From D towards DQG, one inequality at a time: selenophene (C₄H₄Se), (4e, 4o)

The model geometry is planar C2v, with these bond lengths in Å: C1–C2 1.42; C1–C4, C2–C3 1.36; C3–Se, C4–Se 1.85; C1–H1, C2–H2 1.08; C3–H3, C4–H4 1.08. Angles: C4–C1–C2 115°, H1–C1–C2 123°, H4–C4–C1 127°. H is the Coulomb Hamiltonian of 4 electrons in the 4 natural orbitals of a ¹A₁ CASSCF/cc-pVDZ solution, with 29 inner orbitals (15 a₁, 1 a₂, 4 b₁, 9 b₂) kept full. This finite model is defined by its integrals in double precision, and its lower bounds say nothing about the continuum.

Orbitals (C2v labels; main atomic weights):
1 (b₁): π(C–C); C1/C2 2p 73%, C3/C4 2p 25%
2 (a₂): π(C2–C3, C1–C4); C3/C4 2p 70%, C1/C2 2p 29%
3 (b₁): π*(C–C, C–Se); C3/C4 2p 62%, C1/C2 2p 27%
4 (a₂): π*(C–C); C1/C2 2p 71%, C3/C4 2p 29%

The determinant Φ with occupations |2200⟩ lies at −2553.5898 hartree. E is H's lowest singlet eigenvalue, in millihartree (mEh) from there, and −E will be called the correlation energy. Starting from the D lower bound, how much does each short violated inequality of type Q or G buy?

Energy bounds are rounded outwards (lower ones down, upper ones up). The gaps and percentages that follow come from the printed numbers.

⟨H⟩ is linear in the one- and two-electron density matrices (the moments), so its minimum under conditions that every state obeys is a lower bound, here certified in interval arithmetic. The minimizing moments are called the optimum. With annihilators a, occupations n = a†a and their total N, ⟨B†B⟩ ≥ 0 for any linear combination B of monomials aa (D), a†a† (Q) or a†a (G). The moments are spin-invariant, and obey the sum rules ⟨X(N − 4)⟩ = ⟨XS_z⟩ = 0 for X = 1 or a†a.

Full CI (12 ¹A₁ functions) gives a state Ψ with the leading weights |2200⟩ 0.922, |1111⟩ 0.031, |2020⟩ 0.029, |0202⟩ 0.0077, |0220⟩ 0.0044, |2002⟩ 0.0042 and occupations 1.942, 1.900, 0.100, 0.058. Ψ proves E ≤ −50.36 and is numerically exact, so a lower bound's gap to that is its own slack. D gives E ≥ −401.1, a gap of 696% of the correlation energy, and DQG gives E ≥ −53.05 (5.3%, in 0.03 s). Each step below finds a few monomials that expose a violation in the last optimum, imposes the condition on all their combinations (a small block of its matrix), and minimizes again. Progress is given as a share of the way from D to DQG. Moments are uncertified, and those of the D optimum include the occupations 1.912, 1.945, 0.088, 0.055.

Step 1. The optimum violates G on orbitals 1 [π(C–C)] and 2 [π(C2–C3, C1–C4)]. Take B₁ = a†₁↑a₂↑ and B₂ = a†₂↓a₁↓.
rounded mean of | Ψ | D
B₁†B₁ = (1−n₁↑)n₂↑ = n₂↑ − n₁↑n₂↑ | 0.026 | 0.025
B₂†B₂ = n₁↓(1−n₂↓) = n₁↓ − n₁↓n₂↓ | 0.047 | 0.009
B₁†B₂ = a†₂↑a₁↑a†₂↓a₁↓ = a†₂↑a†₂↓a₁↓a₁↑ | 0.017 | −1.405
In the last column the cross term's size exceeds the Cauchy–Schwarz limit √(0.025×0.009) = 0.015. For B = B₁ + B₂, ⟨B†B⟩ = 0.025 + 0.009 − 2×1.405 = −2.776, against 0.107 in Ψ. Then E ≥ −205.6, up by 195.5, and 56% of the way.

Step 2. The optimum violates Q on orbitals 1 [π(C–C)] and 2 [π(C2–C3, C1–C4)]. For B = a†₁↑a†₂↓, B†B = (1−n₁↑)(1−n₂↓) = 1 − n₁↑ − n₂↓ + n₁↑n₂↓ has the mean 0.015 in Ψ, but −0.223 in that optimum. Then E ≥ −202.5, up by 3.1, and 57% of the way.

Step 3. The optimum violates Q on orbitals 1 [π(C–C)] and 3 [π*(C–C, C–Se)]. Take B₁ = a†₁↑a†₁↓ and B₂ = a†₁↑a†₃↓.
rounded mean of | Ψ | after step 2
B₁†B₁ = (1−n₁↑)(1−n₁↓) = 1 − n₁↑ − n₁↓ + n₁↑n₁↓ | 0.013 | 0.058
B₂†B₂ = (1−n₁↑)(1−n₃↓) = 1 − n₁↑ − n₃↓ + n₁↑n₃↓ | 0.019 | 0.032
B₁†B₂ = −(1 − n₁↑)a†₃↓a₁↓ | 0.001 | 0.174
In the last column the cross term's size exceeds the Cauchy–Schwarz limit √(0.058×0.032) = 0.043. For B = B₁ − B₂, ⟨B†B⟩ = 0.058 + 0.032 − 2×0.174 = −0.258, against 0.030 in Ψ. Then E ≥ −193.6, up by 8.9, and 60% of the way.

Step 4. The optimum violates G on orbitals 1 [π(C–C)], 2 [π(C2–C3, C1–C4)] and 3 [π*(C–C, C–Se)]. Take B₁ = a†₂↓a₃↓ and B₂ = a†₁↑a₂↑.
rounded mean of | Ψ | after step 3
B₁†B₁ = (1−n₂↓)n₃↓ = n₃↓ − n₂↓n₃↓ | 0.035 | 0.150
B₂†B₂ = (1−n₁↑)n₂↑ = n₂↑ − n₁↑n₂↑ | 0.026 | 0.031
B₁†B₂ = a†₃↓a₂↓a†₁↑a₂↑ = a†₁↑a†₃↓a₂↓a₂↑ | 0.001 | −0.231
In the last column the cross term's size exceeds the Cauchy–Schwarz limit √(0.150×0.031) = 0.068. For B = B₁ + B₂, ⟨B†B⟩ = 0.150 + 0.031 − 2×0.231 = −0.281, against 0.063 in Ψ. Then E ≥ −184.4, up by 9.2, and 62% of the way.

Step 5. The optimum violates G on orbitals 1 [π(C–C)], 2 [π(C2–C3, C1–C4)] and 4 [π*(C–C)]. Take B₁ = a†₂↑a₁↓ and B₂ = a†₁↑a₄↓.
rounded mean of | Ψ | after step 4
B₁†B₁ = n₁↓(1−n₂↑) = n₁↓ − n₁↓n₂↑ | 0.034 | 0.180
B₂†B₂ = (1−n₁↑)n₄↓ = n₄↓ − n₁↑n₄↓ | 0.019 | 0.020
B₁†B₂ = a†₁↓a₂↑a†₁↑a₄↓ = −a†₁↑a†₁↓a₄↓a₂↑ | −0.001 | 0.231
In the last column the cross term's size exceeds the Cauchy–Schwarz limit √(0.180×0.020) = 0.060. For B = B₁ − B₂, ⟨B†B⟩ = 0.180 + 0.020 − 2×0.231 = −0.262, against 0.055 in Ψ. Then E ≥ −169.8, up by 14.6, and 66% of the way.

Step 6. The optimum violates Q on orbitals 1 [π(C–C)], 2 [π(C2–C3, C1–C4)] and 4 [π*(C–C)]. Take B₁ = a†₁↓a†₄↑ and B₂ = a†₁↑a†₂↓.
rounded mean of | Ψ | after step 5
B₁†B₁ = (1−n₁↓)(1−n₄↑) = 1 − n₁↓ − n₄↑ + n₁↓n₄↑ | 0.010 | 0.140
B₂†B₂ = (1−n₁↑)(1−n₂↓) = 1 − n₁↑ − n₂↓ + n₁↑n₂↓ | 0.015 | 0.000
B₁†B₂ = a₄↑a₁↓a†₁↑a†₂↓ = a†₁↑a†₂↓a₄↑a₁↓ | 0.000 | 0.173
In the last column B₂ has a mean square of about zero, which by Cauchy–Schwarz leaves no room for such a cross term. For B = B₁ − B₂, ⟨B†B⟩ = 0.140 + 0.000 − 2×0.173 = −0.206, against 0.025 in Ψ. Then E ≥ −140.9, up by 28.9, and 75% of the way.

Step 7. The optimum violates G on orbitals 1 [π(C–C)], 2 [π(C2–C3, C1–C4)], 3 [π*(C–C, C–Se)] and 4 [π*(C–C)]. Take B₁ = a†₂↓a₁↓, B₂ = a†₃↓a₄↓ and B₃ = a†₁↑a₂↑.
rounded mean of | Ψ | after step 6
B₁†B₁ = n₁↓(1−n₂↓) = n₁↓ − n₁↓n₂↓ | 0.047 | 0.150
B₂†B₂ = (1−n₃↓)n₄↓ = n₄↓ − n₃↓n₄↓ | 0.026 | 0.095
B₃†B₃ = (1−n₁↑)n₂↑ = n₂↑ − n₁↑n₂↑ | 0.026 | 0.090
B₁†B₂ = a†₁↓a₂↓a†₃↓a₄↓ = a†₁↓a†₃↓a₄↓a₂↓ | 0.016 | 0.114
B₁†B₃ = a†₁↓a₂↓a†₁↑a₂↑ = a†₁↑a†₁↓a₂↓a₂↑ | 0.017 | −0.116
B₂†B₃ = a†₄↓a₃↓a†₁↑a₂↑ = a†₁↑a†₄↓a₃↓a₂↑ | 0.008 | 0.105
For B = B₁ − B₂ + B₃, the last column gives ⟨B†B⟩ = 0.150 + 0.095 + 0.090 − 2×0.114 − 2×0.116 − 2×0.105 = −0.335, against 0.085 in Ψ. Then E ≥ −129.5, up by 11.4, and 78% of the way.

Step 8. The optimum violates Q on orbitals 1 [π(C–C)], 2 [π(C2–C3, C1–C4)] and 3 [π*(C–C, C–Se)]. Take B₁ = a†₂↑a†₃↓ and B₂ = a†₁↑a†₂↓.
rounded mean of | Ψ | after step 7
B₁†B₁ = (1−n₂↑)(1−n₃↓) = 1 − n₂↑ − n₃↓ + n₂↑n₃↓ | 0.010 | 0.018
B₂†B₂ = (1−n₁↑)(1−n₂↓) = 1 − n₁↑ − n₂↓ + n₁↑n₂↓ | 0.015 | 0.013
B₁†B₂ = a₃↓a₂↑a†₁↑a†₂↓ = a†₁↑a†₂↓a₃↓a₂↑ | 0.000 | −0.087
In the last column the cross term's size exceeds the Cauchy–Schwarz limit √(0.018×0.013) = 0.015. For B = B₁ + B₂, ⟨B†B⟩ = 0.018 + 0.013 − 2×0.087 = −0.143, against 0.025 in Ψ. Then E ≥ −120.2, up by 9.3, and 81% of the way.

Step 9. The optimum violates G on orbitals 1 [π(C–C)], 2 [π(C2–C3, C1–C4)], 3 [π*(C–C, C–Se)] and 4 [π*(C–C)]. Take B₁ = a†₃↓a₁↓, B₂ = a†₂↓a₄↓ and B₃ = a†₁↑a₃↑.
rounded mean of | Ψ | after step 8
B₁†B₁ = n₁↓(1−n₃↓) = n₁↓ − n₁↓n₃↓ | 0.938 | 0.853
B₂†B₂ = (1−n₂↓)n₄↓ = n₄↓ − n₂↓n₄↓ | 0.017 | 0.061
B₃†B₃ = (1−n₁↑)n₃↑ = n₃↑ − n₁↑n₃↑ | 0.017 | 0.059
B₁†B₂ = a†₁↓a₃↓a†₂↓a₄↓ = a†₁↓a†₂↓a₄↓a₃↓ | 0.038 | 0.223
B₁†B₃ = a†₁↓a₃↓a†₁↑a₃↑ = a†₁↑a†₁↓a₃↓a₃↑ | −0.066 | −0.211
B₂†B₃ = a†₄↓a₂↓a†₁↑a₃↑ = −a†₁↑a†₄↓a₃↑a₂↓ | −0.005 | 0.034
For B = B₁ − 2B₂ + 2B₃, the last column gives ⟨B†B⟩ = 0.853 + 4×0.061 + 4×0.059 − 4×0.223 − 4×0.211 − 8×0.034 = −0.675, against 0.698 in Ψ. Then E ≥ −115.1, up by 5.1, and 82% of the way.

Step 10. The optimum violates G on orbitals 3 [π*(C–C, C–Se)] and 4 [π*(C–C)]. Take B₁ = a†₄↑a₃↓ and B₂ = a†₃↑a₄↓.
rounded mean of | Ψ | after step 9
B₁†B₁ = n₃↓(1−n₄↑) = n₃↓ − n₃↓n₄↑ | 0.035 | 0.022
B₂†B₂ = (1−n₃↑)n₄↓ = n₄↓ − n₃↑n₄↓ | 0.013 | 0.020
B₁†B₂ = a†₃↓a₄↑a†₃↑a₄↓ = −a†₃↑a†₃↓a₄↓a₄↑ | −0.017 | −0.073
In the last column the cross term's size exceeds the Cauchy–Schwarz limit √(0.022×0.020) = 0.021. For B = B₁ + B₂, ⟨B†B⟩ = 0.022 + 0.020 − 2×0.073 = −0.104, against 0.014 in Ψ. Then E ≥ −111.7, up by 3.4, and 83% of the way.

Some later steps, taken in the same way:
step | type | the block's lowest eigenvalue | E ≥ | of the way | gap over −E
15 | G | −0.019 | −100.3 | 86% | 99.2%
20 | G | −0.013 | −91.9 | 89% | 82%
30 | G | −0.0049 | −84.3 | 91% | 67%
35 | G | −0.000041 | −84.1 | 91% | 67%

At step 10, withdrawing the block of step 1, 2, 3, 4, 5, 6, 7, 8, 9 or 10 would cost under 0.1, under 0.1, 3.5, 25.6, 17.9, 15.3, 6.4, 12.6, 6.0 or 3.4 mEh. After step 35 the search finds nothing more to add. After step 35, the whole matrices still have an eigenvalue of −0.043 in Q and −0.14 in G.